Ground-state phase diagram of the Ising model on the kagome bilayer

The infinite kagome bilayer consists of the integer points (x, y, z) with z = 0 or 1, and x and y not both even, with metric R² = x² + xy + y² + z². Each site has a spin σ = ±1, and H = Σ J σᵢσⱼ, counting each pair once, with couplings labelled by symmetry class.

class | R² | example | pairs per site
1 | 1 | (1,0,0) to (0,1,0), Δz = 0 | 2
1′ | 1 | (1,0,0) to (1,0,1), Δz = ±1 | 1/2
3 | 3 | (−1,0,0) to (0,1,0) | 2
4′ | 4 | (0,1,0) to (2,1,0), a site at its midpoint | 2

Bound the ground-state energy per site, E₀, for all real J₁, J₁′, J₃ and J₄′.

With spatial averages C = ⟨σᵢσⱼ⟩, the energy per site is E = 2J₁C₁ + (1/2)J₁′C₁′ + 2J₃C₃ + 2J₄′C₄′. An inequality that holds in every state of a small cluster can be averaged over all the cluster's symmetry images. That makes it a linear constraint on these moments in any configuration, periodic or not. Below, a, b, c, … are the values on a cluster's sites, in order, and brackets give the classes of their pairs.

On the straight row a (0,1,0), b (1,1,0), c (2,1,0) [ab, bc in class 1; ac in 4′], ⟨(a−b+c)²⟩ = 3 − 4C₁ + 2C₄′ ≥ 1, as the sum is odd, so L₁ = 1 − 2C₁ + C₄′ ≥ 0.
On the triangle a (1,0,0), b (−1,1,0), c (0,1,0) [ac, bc in 1; ab in 3], (a+b−c)² ≥ 1 gives L₂ = 1 − 2C₁ + C₃ ≥ 0.
On (1,0,0), (0,1,0), (2,1,0) [ab in 1; ac in 3; bc in 4′], (b+c−a)² ≥ 1 gives L₃ = 1 − C₁ − C₃ + C₄′ ≥ 0.
On the sites of L₃, (a−b+c)² ≥ 1 gives L₄ = 1 − C₁ + C₃ − C₄′ ≥ 0.
On (1,−1,0), (−1,0,0), (0,1,0) [all pairs in class 3], (a+b+c)² ≥ 1 gives L₅ = 1 + 3C₃ ≥ 0.
On the sites of L₃, (a+b−c)² ≥ 1 gives L₆ = 1 + C₁ − C₃ − C₄′ ≥ 0.
On the sites of L₁, (a+b+c)² ≥ 1 gives L₇ = 1 + 2C₁ + C₄′ ≥ 0.
On (1,0,0), (0,1,0), (1,1,0) [all pairs in class 1], (a+b+c)² ≥ 1 gives L₈ = 1 + 3C₁ ≥ 0.
On a (1,0,0), b (0,1,0), c (1,1,0), d (2,1,0), e (1,2,0) [ab, ac, bc, cd, ce, de in 1; ad, be in 3; ae, bd in 4′], ⟨(a+b−c+d+e)²⟩ = 5 − 4C₁ + 4C₃ + 4C₄′ ≥ 1, so L₉ = 1 − C₁ + C₃ + C₄′ ≥ 0.
On the sites of L₉, ⟨(a+b+c+d+e)²⟩ = 5 + 12C₁ + 4C₃ + 4C₄′ ≥ 1, so L₁₀ = 1 + 3C₁ + C₃ + C₄′ ≥ 0.

These, with the obvious 1 + C₁′ ≥ 0 and 1 − C₁′ ≥ 0, enclose a polytope with 18 vertices. As E is linear, its least value at a vertex bounds E₀ from below.

vertex | k with Lₖ = 0 | C₁ | C₁′ | C₃ | C₄′ | E
I | 1, 2, 3, 4, 6 | 1 | 1 | 1 | 1 | (4J₁ + J₁′ + 4J₃ + 4J₄′)/2
II | 1, 2, 3, 4, 6 | 1 | −1 | 1 | 1 | (4J₁ − J₁′ + 4J₃ + 4J₄′)/2
III | 4, 5, 6, 8 | −1/3 | 1 | −1/3 | 1 | (3J₁′ + 12J₄′ − 4J₁ − 4J₃)/6
IV | 4, 5, 6, 8 | −1/3 | −1 | −1/3 | 1 | (12J₄′ − 4J₁ − 3J₁′ − 4J₃)/6
V | 2, 4, 5 | 1/3 | 1 | −1/3 | 1/3 | (4J₁ + 3J₁′ − 4J₃ + 4J₄′)/6
VI | 1, 2, 5, 9 | 1/3 | 1 | −1/3 | −1/3 | (4J₁ + 3J₁′ − 4J₃ − 4J₄′)/6
VII | 2, 4, 5 | 1/3 | −1 | −1/3 | 1/3 | (4J₁ − 3J₁′ − 4J₃ + 4J₄′)/6
VIII | 1, 2, 5, 9 | 1/3 | −1 | −1/3 | −1/3 | (4J₁ − 3J₁′ − 4J₃ − 4J₄′)/6
IX | 7, 8, 10 | −1/3 | 1 | 1/3 | −1/3 | (3J₁′ + 4J₃ − 4J₁ − 4J₄′)/6
X | 5, 8, 10 | −1/3 | 1 | −1/3 | 1/3 | (3J₁′ + 4J₄′ − 4J₁ − 4J₃)/6
XI | 7, 8, 10 | −1/3 | −1 | 1/3 | −1/3 | (4J₃ − 4J₁ − 3J₁′ − 4J₄′)/6
XII | 5, 8, 10 | −1/3 | −1 | −1/3 | 1/3 | (4J₄′ − 4J₁ − 3J₁′ − 4J₃)/6
XIII | 3, 6, 7, 8 | −1/3 | 1 | 1 | −1/3 | (3J₁′ + 12J₃ − 4J₁ − 4J₄′)/6
XIV | 3, 6, 7, 8 | −1/3 | −1 | 1 | −1/3 | (12J₃ − 4J₁ − 3J₁′ − 4J₄′)/6
XV | 1, 3, 7, 9, 10 | 0 | 1 | 0 | −1 | (J₁′ − 4J₄′)/2
XVI | 5, 9, 10 | 0 | 1 | −1/3 | −2/3 | (3J₁′ − 4J₃ − 8J₄′)/6
XVII | 1, 3, 7, 9, 10 | 0 | −1 | 0 | −1 | (−J₁′ − 4J₄′)/2
XVIII | 5, 9, 10 | 0 | −1 | −1/3 | −2/3 | (−3J₁′ − 4J₃ − 8J₄′)/6

Periodic structures realize these:
I: σ = +1 everywhere.
II: σ = −1 only where z ≡ 1 mod 2 (6-site cell).
III: σ = +1 only where y ≡ 0 mod 2 (6-site cell).
IV: σ = −1 only where y + z ≡ 1 mod 2 (6-site cell).
V: σ = +1 only where y ≡ 1 mod 4 (12-site cell).
VI: σ = −1 only where y ≡ 0, 1 mod 4 (12-site cell).
VII: σ = −1 only where 2y + z ≡ 0, 2, 4, 7 mod 8 (12-site cell).
VIII: σ = −1 only where y + 2z ≡ 0, 1 mod 4 (12-site cell).
IX: σ = −1 only where 2x + y ≡ 0, 3 mod 4 (12-site cell).
X: σ = −1 only at (1,0,0), (0,1,0), (0,3,0), (1,0,1), (0,1,1), (0,3,1), with periods (2,0,0), (−2,4,0) (12-site cell).
XI: σ = −1 only where 2x + y + 2z ≡ 0, 3 mod 4 (12-site cell).
XII: σ = −1 only at (1,0,0), (1,1,0), (1,3,0), (0,1,1), (1,2,1), (0,3,1), with periods (2,0,0), (−2,4,0) (12-site cell).
XIII: σ = +1 only where x − y ≡ 0 mod 3 (18-site cell).
XIV: σ = −1 only where 2x − 2y + z ≡ 0, 2, 5 mod 6 (18-site cell).
XV: σ = −1 only at (1,0,0), (3,0,0), (0,1,0), (3,1,0), (0,3,0), (1,3,0), (1,0,1), (3,0,1), (0,1,1), (3,1,1), (0,3,1), (1,3,1), with periods (4,0,0), (0,4,0) (24-site cell).
XVI: σ = −1 only where 3x + y ≡ 0, 1, 3, 4 mod 8 (24-site cell).
XVII: σ = −1 only at (1,0,0), (3,0,0), (0,1,0), (3,1,0), (0,3,0), (1,3,0), (1,1,1), (2,1,1), (1,2,1), (3,2,1), (2,3,1), (3,3,1), with periods (4,0,0), (0,4,0) (24-site cell).
XVIII: σ = −1 only where 6x + 2y + z ≡ 0, 2, 5, 7, 8, 11, 13, 14 mod 16 (24-site cell).

As all 18 are realized, the bound is always exact. A realized vertex is a ground state wherever no adjacent vertex (in brackets) is lower, for example:
XVI: J₁ + J₄′ ≥ 0 (VI), 3J₄′ ≥ J₁ (X), J₃ ≥ J₄′ (XV), J₁′ ≤ 0 (XVIII).
XVII: J₁ + J₃ + 2J₄′ ≥ 0 (II), J₁ + 2J₄′ ≥ J₃ (VIII), J₃ + 2J₄′ ≥ J₁ (XI), 3J₃ + 2J₄′ ≥ J₁ (XIV), J₁′ ≥ 0 (XV), J₄′ ≥ J₃ (XVIII).
XVIII: J₁ + J₄′ ≥ 0 (VIII), 3J₄′ ≥ J₁ (XII), J₁′ ≥ 0 (XVI), J₃ ≥ J₄′ (XVII).

The last table starts from the box in which each moment has its own range, and admits the Lₖ by cluster size. It counts the region's vertices and those that a structure realizes. The searches whose results were kept took 0.4 s.

inequalities | vertices | realized | relative volume
none | 16 | 2 | 7.20
up to 3 sites | 16 | 12 | 1.04
up to 5 sites | 18 | 18 | 1.00